Free energy of the Blume–Capel model on the bow-tie lattice with two types of bond

The infinite bow-tie lattice has sites A and B in each cell (x,y). With a bare letter meaning cell 0, the bonds of type 1 are the translates of A–A(1,0), A–B and A–B(0,−1); those of type 2 are the translates of A–B(−1,0) and A–B(−1,−1). Each site has a spin σ = +1, 0 or −1. The Boltzmann weight has a factor (4/3)^(σᵢσⱼ) for each bond of type 1 and (3/5)^(σᵢσⱼ) for each bond of type 2. Z sums these weights on a box of N sites with free boundaries. Bound p = lim (ln Z)/N, which is −βf per site.

Bounds are rounded outwards (lower ones down, upper ones up). Gaps and percentages come from the printed numbers.

The best product state found is uniform. Its mean log weight is zero, so its entropy gives p ≥ 1.0986 (Gibbs–Bogoliubov).

Order the sites by y, then x, then letter, and write the weight as a product of one factor W per site, which depends on that site and on a few earlier ones, its shield. Summing over the last site turns its W into a number R(shield), and so on backwards, so each site multiplies Z by between min R and max R. Moving a positive factor from some sites in one W to their translates in another leaves p unchanged, and can make R more even. Each site is numbered 0, and its shield 1, 2, … is the first k of its list, but always includes those before the semicolon, with which it interacts.
A: B(−1,0), A(−1,0), B(0,−1), B(−1,−1); B(1,−1), B(2,−1), B(−2,0), B(3,−1)
B: A; B(0,−1), B(−1,0), B(1,−1), B(2,−1), B(−2,0), B(3,−1), B(−3,0)
Shield states are listed up to reversing all spins.

With nothing moved, only the sites that interact with site 0 matter.
A: W = (4/3)^(σ₀σ₂ + σ₀σ₃) · (3/5)^(σ₀σ₁ + σ₀σ₄). The 41 sums run from R(++−−) = 3 = 3.000 to R(+−−+) = 0.203 + 1 + 4.938 = 6.141.
B: W = (4/3)^(σ₀σ₁), so R(+) = 4/3 + 1 + 3/4 = 37/12, R(0) = 3.
Hence, rounding outwards, 3.000 × 3 ≤ e^(2p) ≤ 6.141 × 37/12, and 1.098 ≤ p ≤ 1.471.

At k = 1, move factors from 2,4 of A to 0,3 of A and 1,2 of A to 0,1 of B.
A: W = (4/3)^(σ₀σ₂ + σ₀σ₃) · (3/5)^(σ₀σ₁ + σ₀σ₄) · (8/9)^(σ₀σ₃ − σ₁σ₂ − σ₂σ₄). The 41 sums run from R(+00−) = 3 = 3.000 to R(++−+) = 0.5126 + 1.2656 + 3.1250 ≈ 4.903.
B: W = (4/3)^(σ₀σ₁) · (8/9)^(σ₀σ₁), so R(+) = 32/27 + 1 + 27/32 = 2617/864, R(0) = 3.
Hence, rounding outwards, 3.000 × 3 ≤ e^(2p) ≤ 4.904 × 2617/864, and 1.098 ≤ p ≤ 1.350.

At k = 2, move factors from 1 of A to 0 of B; 4 of A to 0 of B; 2,4 of A to 0,3 of A; 1,2 of A to 0,1 of B and 1,4 of A to 0,2 of B.
A: W = (4/3)^(σ₀σ₂ + σ₀σ₃) · (3/5)^(σ₀σ₁ + σ₀σ₄) · (13/14)^(σ₁²) · (29/30)^(σ₄²) · (7/8)^(σ₀σ₃ − σ₂σ₄) · (18/17)^(σ₁σ₂) · (13/15)^(σ₁σ₄). The 41 sums run from R(+−++) = 0.2025 + 0.6429 + 2.0409 ≈ 2.886 to R(++−+) = 0.3873 + 0.9414 + 2.2880 ≈ 3.617.
B: W = (4/3)^(σ₀σ₁) · (14/13)^(σ₀²) · (30/29)^(σ₀²) · (17/18)^(σ₀σ₁) · (15/13)^(σ₀σ₂), so R(++) = 1.6187 + 1 + 0.7667 ≈ 3.385, R(+0) = 1.403 + 1 + 0.885 = 3.288, R(+−) = 1.216 + 1 + 1.021 = 3.237, R(0+) = 1.285 + 1 + 0.966 = 3.251, R(00) = 2×1.114 + 1 = 3.228.
Hence, rounding outwards, 2.886 × 3.228 ≤ e^(2p) ≤ 3.617 × 3.386, and 1.115 ≤ p ≤ 1.253.

Next, arbitrary moved factors are optimized for each side separately, the lower one by a local search. The upper bound is then the Markov entropy decomposition, which replaces the entropy per site by that of a site given its shield. Gaps are relative to Δ = p − 1.0986, the gain over uniformly random states, which is 0.0799 at the midpoint of the best bounds.
k | shield states | p ≥ | p ≤ | gap/Δ | time
1 | 43 | 1.107 | 1.255 | 185% | 0.1 s
2 | 46 | 1.141 | 1.208 | 84% | 0.09 s
3 | 55 | 1.153 | 1.203 | 63% | 0.1 s
4 | 82 | 1.170 | 1.187 | 21% | 0.1 s
5 | 244 | 1.1758 | 1.1811 | 6.6% | 0.2 s
6 | 730 | 1.1778 | 1.1792 | 1.8% | 0.3 s
7 | 2,188 | 1.17818 | 1.17887 | 0.86% | 4 s
8 | 6,562 | 1.17844 | 1.17862 | 0.23% | 20 s

Adding B(2,−1) for A and B(−2,0) for B at k = 6 divides the gap by 3.8, while adding B(−1,0) for B at k = 3 removes 25% of it. The Bethe approximation, 1.1891, lies 13% of Δ above the best upper bound. At k = 5, the upper bound is 1.471 with nothing moved, 1.3767 with one-site factors, 1.1841 with pairs, 1.1818 with triples and 1.1811 with four-site factors, as with all factors.

The local distribution that attains the k = 8 upper bound has, uncertified, ⟨σᵢσⱼ⟩ = 0.097 on type 1, ⟨σᵢσⱼ⟩ = −0.231 on type 2 and ⟨σᵢ²⟩ = 0.715, against 0, 0 and 0.667 in the product state. With an added weight w^(σᵢ²) for each site, w = 20/21 gives p ≤ 1.14399 and w = 21/20 gives p ≤ 1.21376. As p is convex in ln w, with slope ⟨σᵢ²⟩, chords to p ≥ 1.17844 prove 0.706 ≤ ⟨σᵢ²⟩ ≤ 0.724, averaged over sites.